Weighted Anderson clusters for the spin-(3/2, ½, ½) Heisenberg double sawtooth chain

Each cell n ∈ ℤ has spins aₙ, bₙ and cₙ of lengths 3/2, ½ and ½ (ħ = 1), and

H = Σₙ [−aₙ·bₙ − aₙ·cₙ − bₙ·aₙ₊₁ − cₙ·aₙ₊₁ + aₙ·aₙ₊₁].

Bound the ground-state energy per cell, e, by sharing each coupling among its copies in a finite cluster, equally and then optimally.

Gaps come from the printed, rounded bounds.

If the translates of K add up to H, then e is at least K's lowest level. All bounds are verified and rounded outwards. On the consecutive sites a₁, b₁, c₁, a₂ (written a₁…a₂), equal shares give

K = −a₁·b₁ − a₁·c₁ − b₁·a₂ − c₁·a₂ + a₁·a₂.

For total spin 0, with a₁ + b₁ of length 1 or 2, the matrix is [[−15/8, 3√15/8], [3√15/8, −21/8]]. The sectors of K begin at −3.75 for total spin 0 (2 multiplets), −3.75 for 1 (4), −3.75 for 2 (4), −2.75 for 3 (3) and −0.75 for 4 (1). So e ≥ −3.75.

On a₁…a₃, equal shares give

K = −(1/2) (a₁·b₁ + a₂·b₂ + a₁·c₁ + a₂·c₂ + b₁·a₂ + b₂·a₃ + c₁·a₂ + c₂·a₃) + (1/2) (a₁·a₂ + a₂·a₃).

The lowest sectors of K begin at −3.491 for total spin ½ (29 multiplets), −3.480 for 3/2 (46), −3.465 for 5/2 (45) and −3.544 for 7/2 (32). So e ≥ −3.544.

The lowest multiplet has ⟨a₁·b₁⟩ = 0.32 and ⟨a₂·b₂⟩ = 0.05; ⟨a₁·c₁⟩ = 0.32 and ⟨a₂·c₂⟩ = 0.05; ⟨b₁·a₂⟩ = 0.05 and ⟨b₂·a₃⟩ = 0.32; ⟨c₁·a₂⟩ = 0.05 and ⟨c₂·a₃⟩ = 0.32. To first order, moving part of a negative coupling to a copy with a lower mean raises the level. Optimizing and rounding gives

K = −0.45 a₁·b₁ − 0.55 a₂·b₂ − 0.45 a₁·c₁ − 0.55 a₂·c₂ − 0.55 b₁·a₂ − 0.45 b₂·a₃ − 0.55 c₁·a₂ − 0.45 c₂·a₃ + 0.5 a₁·a₂ + 0.5 a₂·a₃.

The lowest sectors of K begin at −3.488 for total spin ½, −3.475 for 3/2, −3.396 for 5/2 and −3.515 for 7/2. So e ≥ −3.515.

Matrix-product states of bond dimension χ give e ≤ −3.152 (χ = 2), −3.240 (χ = 4), −3.271 (χ = 8), −3.278 (χ = 16), −3.279 (χ = 32) and −3.281 (χ = 48). For 10 of the 18 clusters tried, picked by their results, the table has the lower bound with equal shares, that level's total spin, and the bound with optimized shares. A gap is the distance to −3.281 as a fraction of |e| ≈ 3.281.

cluster | spins | states | equal shares | total spin | gap | optimized | gap | time
a₁…a₂ | 4 | 64 | −3.75 | degenerate | 14% | −3.75 | 14% | 0.01 s
a₁…b₂ | 5 | 128 | −4.220 | 3/2 | 29% | −3.75 | 14% | 0.02 s
a₁…c₂ | 6 | 256 | −4.663 | 2 | 42% | −3.75 | 14% | 0.05 s
a₁…a₃ | 7 | 1024 | −3.544 | 7/2 | 8.0% | −3.515 | 7.1% | 0.1 s
b₁…c₃ | 8 | 1024 | −4.854 | 1 | 48% | −3.75001 | 14% | 0.08 s
a₁…b₃ | 8 | 2048 | −3.725 | 4 | 14% | −3.515 | 7.1% | 0.6 s
c₁…a₄ | 8 | 2048 | −3.725 | 4 | 14% | −3.515 | 7.1% | 0.6 s
c₁…b₄ | 9 | 4096 | −3.952 | 5/2 | 20% | −3.515 | 7.1% | 1 s
a₁…a₄ | 10 | 16384 | −3.462 | 2 | 5.5% | −3.426 | 4.4% | 4 s
b₁…c₄ | 11 | 16384 | −4.171 | 11/2 | 27% | −3.515 | 7.1% | 55 s

So −3.426 ≤ e ≤ −3.281. The lower bound comes from the row a₁…a₄, whose shares are listed below. The cluster b₁…c₃, which cuts a₁·b₁, a₁·c₁, a₁·a₂ on the left and b₃·a₄, c₃·a₄, a₃·a₄ on the right, leaves an optimized gap of 0.46901, which is 2.0 times the 0.234 of c₁…a₄, which cuts a₁·c₁, b₁·a₂, a₁·a₂ on the left and a₄·b₄, a₄·c₄, a₄·a₅ on the right. On a₁…a₃ optimizing gains 0.029. With the rest kept equal, reweighting aₙ·bₙ, aₙ·cₙ, bₙ·aₙ₊₁ and cₙ·aₙ₊₁ alone recovers over 99.9% of the unrounded gain; aₙ·aₙ₊₁ alone, under 0.1%.

On a₁…a₄, the rounded shares below, listed from left to right, prove e ≥ −3.426. At the optimum, some state of the lowest level gives all copies of a term one mean. The means are uncertified.

term | copies' means at equal shares | new shares | common mean at the optimum | trial state
aₙ·bₙ | 0.25, 0.24, 0.07 | −0.25, −0.46, −0.29 | 0.191 | 0.222
aₙ·cₙ | 0.25, 0.24, 0.07 | −0.25, −0.46, −0.29 | 0.191 | 0.222
bₙ·aₙ₊₁ | 0.07, 0.24, 0.25 | −0.29, −0.46, −0.25 | 0.192 | 0.221
cₙ·aₙ₊₁ | 0.07, 0.24, 0.25 | −0.29, −0.46, −0.25 | 0.192 | 0.221
aₙ·aₙ₊₁ | −2.93, −2.26, −2.93 | 0.26, 0.48, 0.26 | −2.659 | −2.396

Periodic rings have the uncertified energies per cell −3.0834 for 3 cells (above [−3.426, −3.281]) and −3.3955 for 4 (inside).

With coupling J on aₙ·aₙ₊₁, the cluster a₁…a₃ has these rounded best shares. The upper bounds use χ ≤ 16.

J | equal-share bound | shares of aₙ·bₙ | aₙ·cₙ | bₙ·aₙ₊₁ | cₙ·aₙ₊₁ | aₙ·aₙ₊₁ | e ≥ | e ≤
0.25 | −2.437501 | −0.5, −0.5 | −0.5, −0.5 | −0.5, −0.5 | −0.5, −0.5 | 0.125, 0.125 | −2.437501 | −2.437499
0.5 | −2.350 | −0.49, −0.51 | −0.49, −0.51 | −0.51, −0.49 | −0.51, −0.49 | 0.25, 0.25 | −2.349 | −2.285
1.5 | −4.974 | −0.44, −0.56 | −0.44, −0.56 | −0.56, −0.44 | −0.56, −0.44 | 0.75, 0.75 | −4.885 | −4.546
2 | −6.435 | −0.44, −0.56 | −0.44, −0.56 | −0.56, −0.44 | −0.56, −0.44 | 1, 1 | −6.309 | −5.886